A one-dimensional cluster A₂BC with contact forces

The real line holds two bosons A of mass 1, one particle B of mass 4 and a fixed centre C. H = Σpᵢ²/2mᵢ + Σgᵢⱼδ(xᵢ − xⱼ) over six pairs (ħ = 1), where g(AA) = −1, g(AB) = 1, g(AC) = −1 and g(BC) = −1. Is A₂BC stable, and where is the bottom E of its spectrum?

Decimal bounds, including those on the margin of stability, are rounded outwards (lower ones down, upper ones up). Percentages come from the printed bounds.

A pair of reduced mass μ has the cusp exp(−κ|x|), with κ = −μg: κ(AA) = 1 × 1/2 = 1/2, κ(AB) = −1 × 4/5 = −4/5, κ(AC) = 1 × 1 = 1 and κ(BC) = 1 × 4 = 4. So A₂ is bound at −½ × 1/2 × 1 = −1/4, AC is bound at −½ × 1 × 1 = −1/2 and BC is bound at −½ × 4 × 1 = −2.

Share each particle's kinetic energy equally among its attractive pairs (two for A, one for B), which then have reduced masses μ(AA) = 1, μ(AC) = 2 and μ(BC) = 4. Dropping the AB repulsion leaves E ≥ −Σμg²/2 = −9/2 = −4.5000.

Barta: E is at least the least Hψ/ψ of any positive ψ. The product ψ of the six cusps cancels every δ, and decays in each gap at the rate a = Σκ of the pairs spanning it. With vᵢ = −∂ᵢ ln ψ/mᵢ, the six orderings up to reflection have
ordering | a | v | Hψ/ψ = −Σ½mv² | probability
AABC | 7/10, 2/5, 6 | −7/10, 3/10, −7/5, 0 | −49/200 − 9/200 − 98/25 = −421/100 | 0.2197
AACB | 7/10, 2/5, 12/5 | −7/10, 3/10, 0, 3/5 | −49/200 − 9/200 − 18/25 = −101/100 | 0.5492
ABAC | 7/10, 47/10, 6 | −7/10, −1, −13/10, 0 | −49/200 − 2 − 169/200 = −309/100 | 0.0187
ABCA | 7/10, 47/10, 7/10 | −7/10, −1, 0, 7/10 | −49/200 − 2 − 49/200 = −249/100 | 0.1602
ACAB | 7/10, 47/10, 12/5 | −7/10, 0, 23/10, 3/5 | −49/200 − 529/200 − 18/25 = −361/100 | 0.0467
BAAC | 12/5, 47/10, 6 | −3/5, −23/10, −13/10, 0 | −18/25 − 529/200 − 169/200 = −421/100 | 0.0055
The least value, in AABC and BAAC, proves E ≥ −421/100 = −4.2100. The probabilities go as 1/Πa, and averaging with their unrounded values gives E ≤ −2.1279.

The v need not be a gradient. Squaring ∂ᵢ + mᵢvᵢ proves E ≥ −max Σ½mv² whenever the separation speeds of two neighbours, before and after their exchange, add up to at least −2g: 2 for AA, −2 for AB, 2 for AC and 2 for BC. The centre C keeps v = 0. The optimum rounds to this, with v reversed and negated in mirror images.
ordering | v | Σ½mv²
AABC | −0.63, 0.37, −1.04, 0 | 2.4301
AACB | −1.09, −0.09, 0, 0.96 | 2.4413
ABAC | −0.69, −0.79, −1.38, 0 | 2.43845
ABCA | −0.7, −1, 0, 0.62 | 2.4372
ACAB | −1.03, 0, 1.91, 0.21 | 2.4427
BAAC | −0.07, −1.97, −0.97, 0 | 2.4207
In AACB, for instance, AA has 2 × 1 = 2, AC has 0.09 + 1.91 = 2 with ACAB and CB has 0.96 + 1.04 = 2 with AABC. Hence E ≥ −2.4427.

For an upper bound, let the rate in a gap depend freely on the two groups that it separates: a = 0.77 for A–ABC, 3.3 for B–A₂C, 5.3 for C–A₂B, 0.66 for A₂–BC and 4.7 for AB–AC.
ordering | probability, rounded to sum to 1 | v | Σ½mv² | contacts Σga
AABC | 0.2518 | −0.77, 0.11, −1.16, 0 | 2.994 | −0.77 + 0.66 − 5.3 = −5.41
AACB | 0.4044 | −0.77, 0.11, 0, 0.825 | 1.664 | −0.77 − 0.66 − 3.3 = −4.73
ABAC | 0.0354 | −0.77, −0.9825, −0.6, 0 | 2.407 | 0.77 + 4.7 − 5.3 = 0.17
ABCA | 0.2434 | −0.77, −0.9825, 0, 0.77 | 2.524 | 0.77 − 4.7 − 0.77 = −4.7
ACAB | 0.0568 | −0.77, 0, 1.4, 0.825 | 2.638 | −0.77 − 4.7 + 3.3 = −2.17
BAAC | 0.0082 | −0.825, −1.4, −0.6, 0 | 2.521 | 3.3 − 4.7 − 5.3 = −6.7
The unrounded entries give E ≤ −2.2949, and sums of 3, 8 and 24 such functions, with identical particles told apart and then symmetrized, give −2.3169, −2.3433 and −2.3496 (1.4 s).

Against E ≤ −2.3496, relative gaps are 92% for shared kinetic energy, 79% for Barta and 3.7% for the unrounded v, whose bound is −2.4366 (20 ms). Dropping the AB repulsion lowers that to −3.688. Uncertified, the optimum's multipliers (and the trial state) give probability 0.333 (0.364) to AACB, 0.288 (0.268) to AABC and 0.171 (0.260) to ABCA, the trial state's three likeliest orderings, while ⟨δ⟩ is 0.65 (0.56) for AA, 0.21 (0.34) for AB, 0.65 (0.52) for AC and 3.36 (3.77) for BC.

The same bound on the fragments gives thresholds of −9/4 for A₂ + BC, at least −2.0292 for A + ABC, at least −1.6900 for B + A₂C, −1/2 for AB + AC and at least −0.2500 for C + A₂B. So A₂BC is stable, by at least 0.0996 and at most 0.1866, against A₂ + BC.